Overlapping pair projectors on a tree of eight sites

Each site has d states, and Pᵢⱼ projects two sites on the pair state (i,j) = Σₖ|kk⟩/√d. Enclose the lowest eigenvalue E₀ of
  (a) H = −3P₁₂ − 3P₂₃ − 3P₃₄ − 2P₃₅ − 3P₅₆ − 3P₅₇ − 2P₇₈, with d = 5
  (b) H = −P₁₂ − P₂₃ − 2P₃₄ − 2P₃₅ − 2P₅₆ − P₅₇ − P₇₈, with d = 5
  (c) H = −4P₁₂ − P₂₃ − 3P₃₄ − 3P₃₅ − 3P₅₆ − P₅₇ − 4P₇₈, with d = 5

Bounds, including intermediate ones, are rounded outwards (lower ones down, upper ones up). Percentages come from the rounded numbers as printed.

(a) Giving each term its own lowest eigenvalue, E₀ ≥ −19. Two projectors that share a site obey PP′P = P/d², so their ranges overlap by 1/d. Divide each bond's coupling into weights w for its two ends. Around one site, Σ wP is then at most the top eigenvalue of the Gram matrix with diagonal w and other entries √(ww′)/d. That matrix is diagonal plus rank one, so a number λ, no less than any w, is at least that eigenvalue if Σ w/(dλ − (d − 1)w) ≤ 1. Split −H into the left sides of
  3P₁₂ + (3/2)P₂₃ ≤ 3.12, as 3/3.6 + 1.5/9.6 ≤ 0.9896
  (3/2)P₂₃ + 3P₃₄ + P₃₅ ≤ 3.19, as 1.5/9.95 + 3/3.95 + 1/11.95 ≤ 0.9940
  P₃₅ + 3P₅₆ + 2P₅₇ ≤ 3.29, as 1/12.45 + 3/4.45 + 2/8.45 ≤ 0.9912
  P₅₇ + 2P₇₈ ≤ 2.08, as 1/6.4 + 2/2.4 ≤ 0.9896
So E₀ ≥ −11.68.

For an upper bound, take 4a + b with a = (1,2)(3,4)(5,6)(7,8), b = (1,2)(3,4)(5,7)(6,8). Two such products, drawn together, form loops, and overlap by d^(loops − pairs). Pᵢⱼ multiplies that by 1 if i and j are an odd number of steps apart on a loop, by 1/d if an even number, and by 1/d² if on different loops. So
  ⟨a|H|a⟩ = −(11 + 8/25) = −283/25
  ⟨a|b⟩ = 1/5, ⟨a|H|b⟩ = −(1/5)(14 + 5/25) = −71/25
  ⟨b|H|b⟩ = −(9 + 10/25) = −47/5
and ⟨H⟩ = [16·(−283/25) + 8·(−71/25) − 47/5]/[16 + 8·(1/5) + 1] = −1777/155 ≤ −11.4645.

Hence −11.68 ≤ E₀ ≤ −11.4645, a gap of 2.0% of the trial energy's depth below the spectrum's mean (at −19/25).

(b) Term by term, E₀ ≥ −10. Split −H into the left sides of
  P₁₂ + (1/2)P₂₃ ≤ 1.04, as 1/1.2 + 0.5/3.2 ≤ 0.9896
  (1/2)P₂₃ + 2P₃₄ + P₃₅ ≤ 2.11, as 0.5/8.55 + 2/2.55 + 1/6.55 ≤ 0.9955
  P₃₅ + 2P₅₆ + (1/2)P₅₇ ≤ 2.11, as 1/6.55 + 2/2.55 + 0.5/8.55 ≤ 0.9955
  (1/2)P₅₇ + P₇₈ ≤ 1.04, as 0.5/3.2 + 1/1.2 ≤ 0.9896
So E₀ ≥ −63/10 = −6.3.

For an upper bound, take 4a + b with a = (1,2)(3,4)(5,6)(7,8), b = (1,2)(3,5)(4,6)(7,8). So
  ⟨a|H|a⟩ = −(6 + 4/25) = −154/25
  ⟨a|b⟩ = 1/5, ⟨a|H|b⟩ = −(1/5)(8 + 2/25) = −202/125
  ⟨b|H|b⟩ = −(4 + 6/25) = −106/25
and ⟨H⟩ = [16·(−154/25) + 8·(−202/125) − 106/25]/[16 + 8·(1/5) + 1] = −4822/775 ≤ −6.2219.

Hence −6.3 ≤ E₀ ≤ −6.2219, a gap of 1.3% of the trial energy's depth below the spectrum's mean (at −2/5).

(c) Term by term, E₀ ≥ −19. Split −H into the left sides of
  4P₁₂ + P₂₃ ≤ 4.06, as 4/4.3 + 1/16.3 ≤ 0.9916
  3P₃₄ + (3/2)P₃₅ ≤ 3.12, as 3/3.6 + 1.5/9.6 ≤ 0.9896
  (3/2)P₃₅ + 3P₅₆ ≤ 3.12, as 1.5/9.6 + 3/3.6 ≤ 0.9896
  P₅₇ + 4P₇₈ ≤ 4.06, as 1/16.3 + 4/4.3 ≤ 0.9916
So E₀ ≥ −14.36.

For an upper bound, take 4a + b with a = (1,2)(3,4)(5,6)(7,8), b = (1,2)(3,5)(4,6)(7,8). So
  ⟨a|H|a⟩ = −(14 + 5/25) = −71/5
  ⟨a|b⟩ = 1/5, ⟨a|H|b⟩ = −(1/5)(17 + 2/25) = −427/125
  ⟨b|H|b⟩ = −(11 + 8/25) = −283/25
and ⟨H⟩ = [16·(−71/5) + 8·(−427/125) − 283/25]/[16 + 8·(1/5) + 1] ≤ −14.2929.

Hence −14.36 ≤ E₀ ≤ −14.2929, a gap of 0.50% of the trial energy's depth below the spectrum's mean (at −19/25).